A spin glass with unequal bonds on the kagome lattice, repeating every 18 sites

The infinite kagome lattice consists of the integer points (x, y) with x and y not both even, with metric R² = x² + xy + y². Spins σ = ±1 have H = −Σ J σσ′, with bonds on the pairs at R² = 1. The couplings have periods (6,0) and (0,4). A cell's sites are a (1,0), b (3,0), c (5,0), d (0,1), e (1,1), f (2,1), g (3,1), h (4,1), i (5,1), j (1,2), k (3,2), l (5,2), m (0,3), n (1,3), o (2,3), p (3,3), q (4,3), r (5,3). Two letters name a bond, which may cross into the next cell. Unless listed, J = 1.

Sample 1: J = −1 on an, bf, bg, hi, ko; J = −2 on kp; J = 2 on ci, de, di, ej, gh, hk, lr; J = 3 on ad, bp, cr, dl, ef, gk, mn.
Sample 2: J = −1 on ef, gk; J = −2 on bg, di; J = 2 on ae, bq, dl, ej, gh, jm, kp, mr; J = 3 on ad, de, fg, hi, hk, jn, lq, qr.
Sample 3: J = −1 on an, ao, dl, gh, gk, lq, mr, op, pq; J = 2 on ae, ci, cr, ej, qr; J = −3 on ad, bg, fj, hk, mn; J = 3 on bp, cm, jm.
Sample 4: J = −1 on ae, bg, ch, cr; J = −2 on de; J = 2 on ci, di, gh, hk, qr; J = −3 on ad; J = 3 on bp, bq, dl, ej, hi, mn.

Bound each sample's ground-state energy per cell, E₀, over all configurations of the infinite lattice.

Per cell, E = −S + 2W, where S is the sum of the strengths |J|, and W is that sum over the broken (positive) terms. A loop with a negative product of J is frustrated: it must break a bond. If such loops are weighted so that those through each term add to at most its strength, their total weight is at most W. Those tried here repeat no letter, and loops must close in the infinite lattice.

Sample 1 has S = 58. Its shortest candidates have 3 terms (ano, chi), and the best weights give W ≥ 2. Breaking an, ch in every cell would pay for these, but gives aefbpo no break. Allowing up to 6 terms (6 candidates) gives 4.
The certificate puts weight 1 on chi, adicmn, aefbpo, fgkonj. So E₀ ≥ −58 + 2·4 = −50.
Setting σ = −1 only on g, h, k breaks an, bf, ch, fg, so W = 4 and E₀ = −50. The shortest loops proved 50% of W. A ground state can break terms with spare strength only at zero density, and here these are ad, bg, bp, bq, cr, de, di, dl, ef, ej, gh, gk, hk, il, jm, kp, lq, lr, mn, mr, pq, qr.

Sample 2 has S = 62. Its shortest candidates have 3 terms (bfg, dil, efj, ghk), and the best weights give W ≥ 4. Breaking bf, ef, gk, il in every cell would pay for these, but gives adicmn no break. Allowing up to 6 terms (8 candidates) gives 6.
The certificate puts weight 1 on bfg, dil, efj, ghk, adicmn, bghcrq. So E₀ ≥ −62 + 2·6 = −50.
Setting σ = +1 on the whole cell breaks bg, di, ef, gk, so W = 6 and E₀ = −50. The shortest loops proved 67% of W. Strength is spare on ad, ae, ao, bp, bq, de, dl, ej, fg, hi, hk, jm, jn, ko, kp, lq, lr, mr, no, op, pq, qr.

Sample 3 has S = 57. Its shortest candidates have 3 terms (ade, bfg, bpq, cmr, dil, efj, ghk, jmn, kop, lqr), and the best weights give W ≥ 10.
The certificate puts weight 1 on ade, bfg, bpq, cmr, dil, efj, ghk, jmn, kop, lqr. So E₀ ≥ −57 + 2·10 = −37.
Setting σ = +1 only on b, d, f, k, n, o, p breaks bq, de, di, ef, fg, gh, jn, lq, mr, op, so W = 10 and E₀ = −37. Strength is spare on ad, ae, an, ao, bg, bp, ch, ci, cm, cr, ej, fj, hi, hk, jm, mn, no, qr.

Sample 4 has S = 56. Its shortest candidates have 3 terms (ade, bfg, chi, cmr), and the best weights give W ≥ 4. Breaking ae, bf, ch, cm in every cell would pay for these, but gives dejmrl no break. Allowing up to 6 terms (8 candidates) gives 5.
The certificate puts weight 1 on ade, bfg, chi, adicmn, dejmrl. So E₀ ≥ −56 + 2·5 = −46.
Setting σ = +1 only on a, b, and reversing all spins with each step of (0,4), breaks bf, ch, cm, de, so W = 5 and E₀ = −46. The shortest loops proved 80% of W. Strength is spare on ad, ao, bp, bq, cr, di, dl, ef, ej, fj, gh, gk, hi, hk, il, jn, ko, kp, lq, mn, no, op, pq, qr.

All this took 0.2 s, with the cell's loops already listed.